Exact dimer ground states of a spin-½ chain with one dimer and a lone spin per cell

Each cell n ∈ ℤ has spins aₙ, bₙ and cₙ of length ½ (ħ = 1), in that order. With Tₙ = aₙ + bₙ,

H = D + λV, D = Σₙ 0.5 Tₙ², V = Σₙ [bₙ·Tₙ₊₁ + cₙ·Tₙ₊₁ + aₙ₊₁·Tₙ + bₙ₊₁·Tₙ].

Singlets on these dimers have energy 0. Bracket the range −λ₋ ≤ λ ≤ λ₊ in which no state is lower.

Bounds are rounded outwards (lower ones down, upper ones up), but values after ≈ are rounded to the nearest. Percentages come from the printed bounds.

If C is a spin, or a sum of spins, outside a dimer of total spin T, and has length at most ℓ, then −r T²/2 ≤ C·T ≤ ℓ T²/2, with r = 1 for ℓ = ½ and ℓ + 1 otherwise, the triplet being the worst case. H ≥ 0 as long as each dimer's term in D pays for its terms in λV.

For λ > 0, the terms of V, grouped by dimer, obey (bₙ₋₁ + cₙ₋₁ + aₙ₊₁ + bₙ₊₁)·Tₙ ≥ −3 Tₙ²/2, so λ₊ ≥ 1/3. H is also the sum of the translates of

0.025 T₁² + 0.35 T₂² + 0.125 T₃² + λ[0.6 b₁·T₂ + 0.4 b₂·T₃ + 0.95 c₁·T₂ + 0.05 c₂·T₃ + 0.35 a₂·T₁ + 0.65 a₃·T₂ + 0.45 b₂·T₁ + 0.55 b₃·T₂],

which on a₁…b₃ first turns negative at |λ| = 0.3613 for total spin 0, 0.3453 for 1, 0.3524 for 2 and 0.9218 for 3 (and no sooner for any other), so λ₊ ≥ 0.345.

Any state with ⟨λV⟩ < 0 wins once |λ| > ⟨D⟩/|⟨V⟩|. Trial states that gained little or nothing are left out. As a product state that repeats every two cells, couple b₁ + c₁ (spin 1) with a₂ to total spin ½, pointing down, so that, for example, ⟨b₁·a₂⟩ = −1/2, ⟨bᶻ₁⟩ = −1/3 and ⟨aᶻ₂⟩ = 1/6; likewise b₂ + c₂ with a₃, pointing up. Per cell this has ⟨D⟩ = 29/36 and ⟨V⟩ = −23/12, so λ₊ ≤ 29/69 ≈ 0.4203. The best state of a finite run, with singlets and unpolarized lone spins elsewhere, gives λ₊ ≤ 0.4069 on c₁…b₅ (total spin 0). Matrix-product states of bond dimension χ give λ₊ ≤ 0.9801/2.6254 ≤ 0.3734 (χ = 4), 0.9629/2.6173 ≤ 0.3679 (χ = 8) and 0.9572/2.6115 ≤ 0.3666 (χ = 16). Sharing each term among its copies in a cluster, equally or optimally, gives these lower bounds on λ₊:

best cluster tried of each length | equal shares | optimized | short of 0.3666 by | time
a₁…b₂ | 0.281 | 0.292 | 20% | 0.03 s
c₁…b₃ | 0.288 | 0.292 | 20% | 0.03 s
b₁…b₃ | 0.318 | 0.333 | 9.2% | 0.04 s
a₁…b₃ | 0.292 | 0.345 | 5.9% | 0.06 s
c₁…b₄ | 0.3249 | 0.345 | 5.9% | 0.09 s
b₁…b₄ | 0.338 | 0.347 | 5.3% | 0.2 s
a₁…b₄ | 0.3159 | 0.3499 | 4.6% | 0.9 s
b₁…a₅ | 0.343 | 0.350 | 4.5% | 3 s

So 0.35 ≤ λ₊ ≤ 0.3666. The lower bound comes from the row b₁…a₅, and the upper from the state with χ = 16, by separate certificates that are not printed.

For λ < 0, the terms of −V, grouped by dimer, obey −(bₙ₋₁ + cₙ₋₁ + aₙ₊₁ + bₙ₊₁)·Tₙ ≥ −2 Tₙ²/2, so λ₋ ≥ 1/2.

As a product state that repeats every cell, point a₁, b₁, c₁ up. Per cell this has ⟨D⟩ = 1 and ⟨V⟩ = 2, so λ₋ ≤ 1/2. So λ₋ = 1/2 exactly.